The saturation field of the Kondo–Heisenberg model on the lattice of corner-sharing octahedra

Spin-½ electrons move on an infinite three-dimensional lattice with sites A, B and C in each cell. Each site i also has a localized spin ½, labelled i′. Each cell's bonds, with the far end's cell offset in brackets, are A–B, A–C, B–C, A–B(1,0,0), A–C(1,0,0), B–A(0,1,0), B–C(0,1,0), C–A(0,0,1), C–B(0,0,1), A–C(1,0,−1), A–B(1,−1,0), B–C(0,1,−1). Each site has eight bonds.

  H = Σ_bonds [−t T_ij + J′ S_i′·S_j′] + Σ_sites J_K S_i·S_i′,

with T_ij = Σ_σ (c†_iσ c_jσ + h.c.), n_i = n_i↑ + n_i↓ and S_i the spin at i. Here t = 1, J′ = 2 and J_K = 2. There is n = 1 electron per site. A field adds −ω times the total Sᶻ. What is the least ω = ω_c at which the state with all spins up is a ground state?

Bounds are rounded outwards (lower ones down, upper ones up), and Lanczos's values of Δ up. Percentages come from the printed bounds.

A lower bound on ω_c. The polarized state cannot hop, and is an eigenstate of H with energy 2.5 per site. If one flipped spin changes H by Δ, a dilute gas of them wins for ω < −Δ. Apply 2 S⁻_A′ − S⁻_B′ − S⁻_C′, summed over the cells R with phase exp(ik·R) at k = (0, 0, 0). Lanczos's recursion from this state has the diagonal elements −13, −1, −1, −1, −1 and squared couplings 1, 24, 42, 575/21. Two vectors give Δ = −7 − √(36 + 1) ≤ −13.0827, and further ones −13.0988, −13.1071 and −13.1104.
A larger basis has every configuration, up to translation, that H reaches in a few steps from a flip within one site. With 120 of them, the lowest Δ is about −13.108 at k = (0, 0, 0), −13.108 at (0, 0, π/2), −13.108 at (0, 0, π), −11.953 at (0, π, π/2), −9.241 at (0, π, π), −10.161 at (2π/3, 2π/3, 2π/3) and −9.179 at (π, π, π). At k = (0, 0, 0) the proved bounds are:
steps | configurations | ω_c is at least
1 | 30 | 13.1006
2 | 120 | 13.1084
3 | 324 | 13.1124
4 | 702 | 13.1145
The flip can also fall apart. A hole at k = (0, 0, 0) changes H by at most −4.5000, and a distant down electron at k = (0, 0, 0) by at most −8.5000, so ω_c ≥ 13, which is no better.

An upper bound. Spread the terms of one cell of H − ωSᶻ − μ Σ n_i over equivalent places in a cluster operator h. The whole is then a positive sum of symmetric copies of h, so if all spins up is lowest in each, it is an exact ground state. The table has the least ω for which this was proved, with each type of term's total shared equally and with the shares optimized. All sites are equivalent. Sites are named by position, so B100 is site B of cell (1,0,0).
row | sites | bonds | equal weights | optimized | excess over 13.1145 | seconds
(a) | A000 B000 | 1 | 17.715 | 17.715 | 35% | <0.1
(b) | A000 B000 C000 | 3 | 13.598 | 13.598 | 3.7% | <0.1
(c) | A011 B101 C110 A111 | 5 | 14.536 | 13.526 | 3.1% | 0.7

Row (a), with sites numbered from 1 as listed, has bonds 12. At ω = 17.72 and μ = 0, take
  h = −12 T_12 + 6(S_1·S_1′ + S_2·S_2′)/2 + 24 S_1′·S_2′ − 53.16(Sᶻ_1 + Sᶻ_2)/2 − 53.16(Sᶻ_1′ + Sᶻ_2′)/2.
All spins up has −45.66. With Sᶻ lower by ½, 1, 3/2, … the lowest levels exceed that by about 0.54, 0.008, 2.33, 3.59, 28.91, 53.17, 80.28, 106.32. So ω_c ≤ 17.72. The table's 17.715 has a separate certificate, not shown, with less rounded coefficients.

Row (b) has bonds 12 13 23. At ω = 13.6 and μ = −1.705, take
  h = −12(T_12 + T_13 + T_23)/3 + 6(S_1·S_1′ + S_2·S_2′ + S_3·S_3′)/3 + 24(S_1′·S_2′ + S_1′·S_3′ + S_2′·S_3′)/3 + 5.115(n_1 + n_2 + n_3)/3 − 40.8(Sᶻ_1 + Sᶻ_2 + Sᶻ_3)/3 − 40.8(Sᶻ_1′ + Sᶻ_2′ + Sᶻ_3′)/3.
All spins up has −28.185. The levels exceed that by about 0.005, 0.002, 0.37, 1.51, 2.70, 13.66, 16.30, 28.71, 41.17, 54.40, 68.01, 81.60. So ω_c ≤ 13.6. The table's 13.598 has a separate certificate.

Row (c) has bonds 12 13 23 24 34. At ω = 13.53 and μ = −1.813, take
  h = −8(T_12 + T_13 + T_24 + T_34)/4 − 4 T_23 + 1.553(S_1·S_1′ + S_4·S_4′)/2 + 4.447(S_2·S_2′ + S_3·S_3′)/2 + 16.003(S_1′·S_2′ + S_1′·S_3′ + S_2′·S_4′ + S_3′·S_4′)/4 + 7.997 S_2′·S_3′ + 1.718(n_1 + n_4)/2 + 3.721(n_2 + n_3)/2 − 12.841(Sᶻ_1 + Sᶻ_4)/2 − 27.749(Sᶻ_2 + Sᶻ_3)/2 − 13.194(Sᶻ_1′ + Sᶻ_4′)/2 − 27.396(Sᶻ_2′ + Sᶻ_3′)/2.
All spins up has −27.651. The levels exceed that by about 0.05, 0.003, 0.19, 0.75, 1.34, 3.68, 4.26, 6.81, 11.04, 17.72, 21.98, 30.48, 41.52, 54.11, 67.83, 81.18. So ω_c ≤ 13.53. The table's 13.526 has a separate certificate.

Row (c) is best, and equal weights reach only 13.598. Result: 13.1145 ≤ ω_c ≤ 13.526. So no larger complex can lie more than 0.4115 per flip below the best of the trial states. The upper bound comes from the separate certificate for row (c).